Gap of a frustration-free condensate with 3 modes

N bosons with annihilators a, b, c have the Hamiltonian H/N, where H = 2B₁†B₁ + 2B₂†B₂ + B₃†B₃ + B₄†B₄ + 2B₅†B₅ and
B₁ = a² − b²
B₂ = 2a² − bc
B₃ = ab − b²
B₄ = 4b² − c²
B₅ = 2bc − c²
Bound the least nonzero level Δ as N → ∞.

All bounds are rounded outwards (lower ones down, upper ones up). The percentage width comes from the printed bounds.

H is a sum of positive terms hᵢⱼ, one for each pair of particles. On monomials in the creation operators it acts by differentiation, and is an integer matrix. Two particles: H = [[20,0,−4,−4,0], [0,1,−2,0,0], [−4,−1,38,0,−8], [−8,0,0,10,−8], [0,0,−8,−4,6]] on a²,ab,b²,bc,c²; and H = 0 on any other pair. So a pair term has norm at most 40.854.

Upper bounds. A condensate φ on which every B vanishes has zero energy. Move one boson to an eigenvector of the weighted sum of ∇B∇Bᵀ/|φ|². That state is an eigenstate of H/N up to an error of order 1/√N, so each nonzero eigenvalue x is at least Δ. For example, by amplitudes a:b:c,
1:1:2 has [[41,−25,−8], [−25,113,−44], [−8,−44,26]]/6, x(x² − 30x + 167) = 0, so Δ ≤ 15 − √58 ≤ 7.385.

Lower bounds. H² sums products of pair terms that coincide (≥ 0), share one particle (T) or are disjoint (R ≥ 0). If T + tR ≥ κH for n particles and some fixed t, averaging over the n-subsets of N particles gives T + tR(n − 3)/(N − 3) ≥ κH(N − 2)/(n − 2). For large N the left side is at most H², so Δ ≥ κ/(n − 2). For n = 3, κ is the least generalized eigenvalue away from the zero mode. On the class of connected states on which H acts:
a³,a²b,a²c,ab²,abc,ac²,b³,b²c,bc²,c³: H = [[60,0,0,−4,−4,0,0,0,0,0], [0,22,0,−2,0,0,−12,−8,0,0], [0,0,20,0,0,0,0,−4,−8,0], [−12,−2,0,40,0,−8,−6,0,0,0], [−24,0,0,0,11,−8,0,−2,0,0], [0,0,0,−8,−4,6,0,0,0,0], [0,−4,0,−2,0,0,114,0,−8,0], [0,−8,−4,0,−1,0,0,58,−8,−24], [0,0,−8,0,0,0,−24,−8,26,−24], [0,0,0,0,0,0,0,−8,−8,18]], T = [[2400,0,0,−168,−164,0,24,8,0,0], [0,146,32,−30,8,0,−924,−400,96,192], [0,32,32,0,0,0,192,−16,−96,96], [−504,−30,0,196,32,−16,−666,16,32,0], [−984,16,0,64,84,−8,0,−60,16,0], [0,0,0,−16,−4,0,48,8,0,0], [24,−308,64,−222,0,16,8670,0,−768,192], [24,−400,−16,16,−30,8,0,1848,−416,−576], [0,96,−96,32,8,0,−2304,−416,728,−480], [0,64,32,0,0,0,192,−192,−160,312]], κ = −3.871
That proves nothing.

Lower bounds on Δ as n grows. Knabe's version uses only the n-particle gap ε and the pair term's norm, and the other columns are κ/(n − 2):
n | largest matrix | gap ε of H ≥ | Knabe (ε − 40.854)/(n − 2) | t = 0 | t = 1 | t = 100 | seconds
3 | 10 | 0.6596 | none | fails (≈ −3.9) | fails (≈ −3.9) | fails (≈ −3.9) | 0.01
4 | 15 | 1.278 | none | fails (≈ −1.5) | fails (≈ −0.49) | 3.98 | 0.02
5 | 21 | 2.094 | none | fails (≈ −0.49) | 0.0517 | 6.84 | 0.02
7 | 36 | 4.351 | none | fails (≈ −0.066) | 0.516 | 7.27 | 0.02
10 | 66 | 9.316 | none | 0.125 | 0.957 | 7.344 | 0.04
15 | 136 | 21.77 | none | 0.242 | 1.55 | 7.363 | 0.08
25 | 351 | 62.32 | 0.933 | 0.322 | 2.64 | 7.373 | 0.7

So 7.373 ≤ Δ ≤ 7.385, a width of 0.16% of the upper bound. A worst state (uncertified) at n = 25, t = 100 has mean composition 19:16:65%, against 17:17:67% (100% in all before rounding) for the best condensate above.